Order of two Bloch levels at Γ in a tetragonal lattice with space group P4bm

A particle in the infinite continuum has H = −∇² + V, with

V = 0.4 C₁ − 0.4 C₂ + 0.2 C₃
C₁ = sin z
C₂ = cos x cos y cos z
C₃ = sin 2x sin y cos z − sin x sin 2y cos z

The coordinates are the phases bᵢ·r of the cell's reciprocal basis, so ∇² = ∂x² + ∂y² + 0.75∂z², with energies in units of ħ²b₁²/2m. Reciprocal vectors G = (h, j, l) have integer entries, and |G|² = h² + j² + 0.75l².

At Bloch vector k = (0, 0, 0), sector A is even under (x, y, z) → (−y + π, −x + π, z), and odd under (y + π, x + π, z). Sector B is odd under (x + π, −y + π, z) and (y + π, x + π, z). Bound their lowest levels, E_A and E_B, and Δ = E_B − E_A.

Bounds are rounded outwards (lower ones down, upper ones up). Percentages, and bounds on Δ for this V, come from the printed numbers.

Term by term V ≥ −(0.4×1 + 0.4×1 + 0.2×2) = −1.2, and subdividing the cell proves V ≥ v = −0.631.

Sector A has symmetrized waves of kinetic energy 1, 1.75, 1.75, …, of which 17 are needed.

function | kinetic energy t | mean square
f₁ = sin x + sin y | 1 | 1
f₂ = sin x sin z + sin y sin z | 1.75 | 1/2
f₃ = sin(x − y) cos z | 2.75 | 1/4
f₄ = sin x cos 2z + sin y cos 2z | 4 | 1/2
f₅ = sin 2x cos z − sin 2y cos z | 4.75 | 1/2
f₆ = sin(x − y) sin 2z | 5 | 1/4
f₇ = sin(2x + y) cos z + sin(x + 2y) cos z | 5.75 | 1/2
f₈ = sin(2x − y) cos z − sin(x − 2y) cos z | 5.75 | 1/2
f₉ = sin 2x sin 2z − sin 2y sin 2z | 7 | 1/2
f₁₀ = sin(2x + y) sin 2z + sin(x + 2y) sin 2z | 8 | 1/2
f₁₁ = sin(2x − y) sin 2z − sin(x − 2y) sin 2z | 8 | 1/2
f₁₂ = sin(2x − 2y) cos z | 8.75 | 1/4
f₁₃ = sin(3x + y) cos z − sin(x + 3y) cos z | 10.75 | 1/2
f₁₄ = sin(3x − y) cos z + sin(x − 3y) cos z | 10.75 | 1/2
f₁₅ = sin(2x − 2y) sin 2z | 11 | 1/4
f₁₆ = sin(3x + y) sin 2z − sin(x + 3y) sin 2z | 13 | 1/2
f₁₇ = sin(3x − y) sin 2z + sin(x − 3y) sin 2z | 13 | 1/2

C₁f₁ = f₂
C₂f₁ = (1/4) f₇ + (1/4) f₈
C₃f₁ = −(1/2) f₃ + (1/2) f₅ − (1/2) f₁₂ − (1/4) f₁₃ + (1/4) f₁₄
Vf₁ = 0.4 f₂ − 0.1 f₃ + 0.1 f₅ − 0.1 f₇ − 0.1 f₈ − 0.1 f₁₂ − 0.05 f₁₃ + 0.05 f₁₄
C₁f₂ = (1/2) f₁ − (1/2) f₄
C₂f₂ = (1/8) f₁₀ + (1/8) f₁₁
C₃f₂ = −(1/4) f₆ + (1/4) f₉ − (1/4) f₁₅ − (1/8) f₁₆ + (1/8) f₁₇
Vf₂ = 0.2 f₁ − 0.2 f₄ − 0.05 f₆ + 0.05 f₉ − 0.05 f₁₀ − 0.05 f₁₁ − 0.05 f₁₅ − 0.025 f₁₆ + 0.025 f₁₇

So f₁ has energy θ = 1, and squared couplings (after normalization) w₂ = 0.4²/2 = 0.08, w₃ = 0.1²/4 = 0.0025, w₅ = 0.1²/2 = 0.005, w₇ = 0.1²/2 = 0.005, w₈ = 0.1²/2 = 0.005, w₁₂ = 0.1²/4 = 0.0025, w₁₃ = 0.05²/2 = 0.00125 and w₁₄ = 0.05²/2 = 0.00125. Orthogonal to f₁ and f₂, H ≥ t + v ≥ 1.75 − 0.631 = 1.119. So E = 0.897 is a lower bound if the Schur complement of H − E on f₁ and f₂ is nonnegative. Each other function lowers that by at most the product of its couplings over t + v − E, which leaves [[a, b], [b, c]], with
a = 0.103 − 0.0025/1.222 − 0.005/3.222 − 0.01/4.222 − 0.0025/7.222 − 0.0025/9.222 ≥ 0.0964
c = 0.4265 − 0.02/2.472 − 0.000625/3.472 − 0.00125/5.472 − 0.0025/6.472 − 0.000625/9.472 − 0.000625/11.472 ≥ 0.4174
b = 0.2
As a > 0 and ac ≥ b², E_A ≥ 0.897. From above, f₁ + u f₂ has energy (1 + 0.4 u + 0.875 u²)/(1 + 0.5 u²), and u = −0.47 gives E_A ≤ 0.906.

Sector B starts at t = 1, 1.75, 1.75, …, of which nine are needed.

function | t | mean square
g₁ = cos x + cos y | 1 | 1
g₂ = cos x cos z + cos y cos z | 1.75 | 1/2
g₃ = cos x sin z + cos y sin z | 1.75 | 1/2
g₄ = cos x cos 2z + cos y cos 2z | 4 | 1/2
g₅ = cos x sin 2z + cos y sin 2z | 4 | 1/2
g₆ = cos 2x cos y cos z + cos x cos 2y cos z | 5.75 | 1/4
g₇ = cos 2x cos y sin 2z + cos x cos 2y sin 2z | 8 | 1/4
g₈ = sin 3x sin y cos z − sin x sin 3y cos z | 10.75 | 1/4
g₉ = sin 3x sin y sin 2z − sin x sin 3y sin 2z | 13 | 1/4

C₁g₁ = g₃
C₂g₁ = (1/2) g₂ + (1/2) g₆
C₃g₁ = (1/2) g₈
Vg₁ = −0.2 g₂ + 0.4 g₃ − 0.2 g₆ + 0.1 g₈
C₁g₃ = (1/2) g₁ − (1/2) g₄
C₂g₃ = (1/4) g₅ + (1/4) g₇
C₃g₃ = (1/4) g₉
Vg₃ = 0.2 g₁ − 0.2 g₄ − 0.1 g₅ − 0.1 g₇ + 0.05 g₉

Here θ = 1, and w₂ = 0.2²/2 = 0.02, w₃ = 0.4²/2 = 0.08, w₆ = 0.2²/4 = 0.01 and w₈ = 0.1²/4 = 0.0025. Keeping g₁ and g₃, with E = 0.836 below 1.75 − 0.631:
a = 0.164 − 0.02/0.283 − 0.01/4.283 − 0.0025/9.283 ≥ 0.0907
c = 0.457 − 0.025/2.533 − 0.0025/6.533 − 0.000625/11.533 ≥ 0.4466
b = 0.2
As a > 0 and ac ≥ b², E_B ≥ 0.836. From above, g₁ + u g₃ has energy (1 + 0.4 u + 0.875 u²)/(1 + 0.5 u²), and u = −0.47 gives E_B ≤ 0.906.

So far −0.07 ≤ Δ ≤ 0.009, which leaves the order open. Now let P project on a sector's n functions of least kinetic energy, listed above or not. Ritz's upper bound ignores the rest. Schur's lower bound keeps the couplings to them, but lowers V to −0.631 among them. Aronszajn's lowers W = V + 0.631 ≥ 0 to WP(PWP)⁻¹PW, and also bounds the second level, which Temple's inequality needs.

sector | n | Ritz (upper) | Schur | Aronszajn | Temple | (upper − best lower)/splitting | time
A | 1 | 1.00 | 0.76 | 0.81 | 0.13 | 1014% | 4 ms
A | 3 | 0.9053 | 0.8975 | 0.8977 | 0.8502 | 41% | 6 ms
A | 9 | 0.9028 | 0.8986 | 0.8986 | 0.8796 | 22% | 6 ms
A | 21 | 0.89974 | 0.89905 | 0.89906 | 0.89314 | 3.6% | 7 ms
A | 49 | 0.899120 | 0.899105 | 0.899105 | 0.898910 | 0.080% | 13 ms
A | 111 | 0.89910603 | 0.89910595 | 0.89910595 | 0.89910401 | 0.00043% | 36 ms
B | 1 | 1.00 | 0.73 | 0.79 | 0.05 | 1120% | 4 ms
B | 3 | 0.8845 | 0.8795 | 0.8797 | 0.8629 | 26% | 4 ms
B | 8 | 0.88072 | 0.88033 | 0.88033 | 0.87697 | 2.1% | 5 ms
B | 18 | 0.880377 | 0.880360 | 0.880361 | 0.880167 | 0.085% | 6 ms
B | 40 | 0.88036179 | 0.88036169 | 0.88036169 | 0.88035959 | 0.00053% | 9 ms

Hence −0.01874434 ≤ Δ ≤ −0.01874416, and B is lower. Among all the levels at this k (uncertified), E_A is shared by bands 6 and 7 and E_B is band 5.

First-order perturbation theory gives Δ = 0, missing the splitting. Second order gives 1 − 0.08/0.75 − 0.0025/1.75 − 0.005/3.75 − 0.01/4.75 − 0.0025/7.75 − 0.0025/9.75 ≈ 0.8879 for A, which is provably too low, by about 60% of |Δ|. For B it gives 1 − 0.1/0.75 − 0.01/4.75 − 0.0025/9.75 ≈ 0.8643, which is provably too low, by about 86% of |Δ|.

With λV in place of V, the two unrounded second-order sums predict Δ ≈ −0.02358 λ².

λ | predicted | certified Δ
−1 | −0.0236 | [−0.0188, −0.0187]
0.25 | −0.00147 | [−0.00145, −0.00144]
0.5 | −0.00590 | [−0.00551, −0.00550]
1 | −0.0236 | [−0.0188, −0.0187]
2 | −0.0943 | [−0.0521, −0.0520]
4 | −0.377 | [−0.121, −0.120]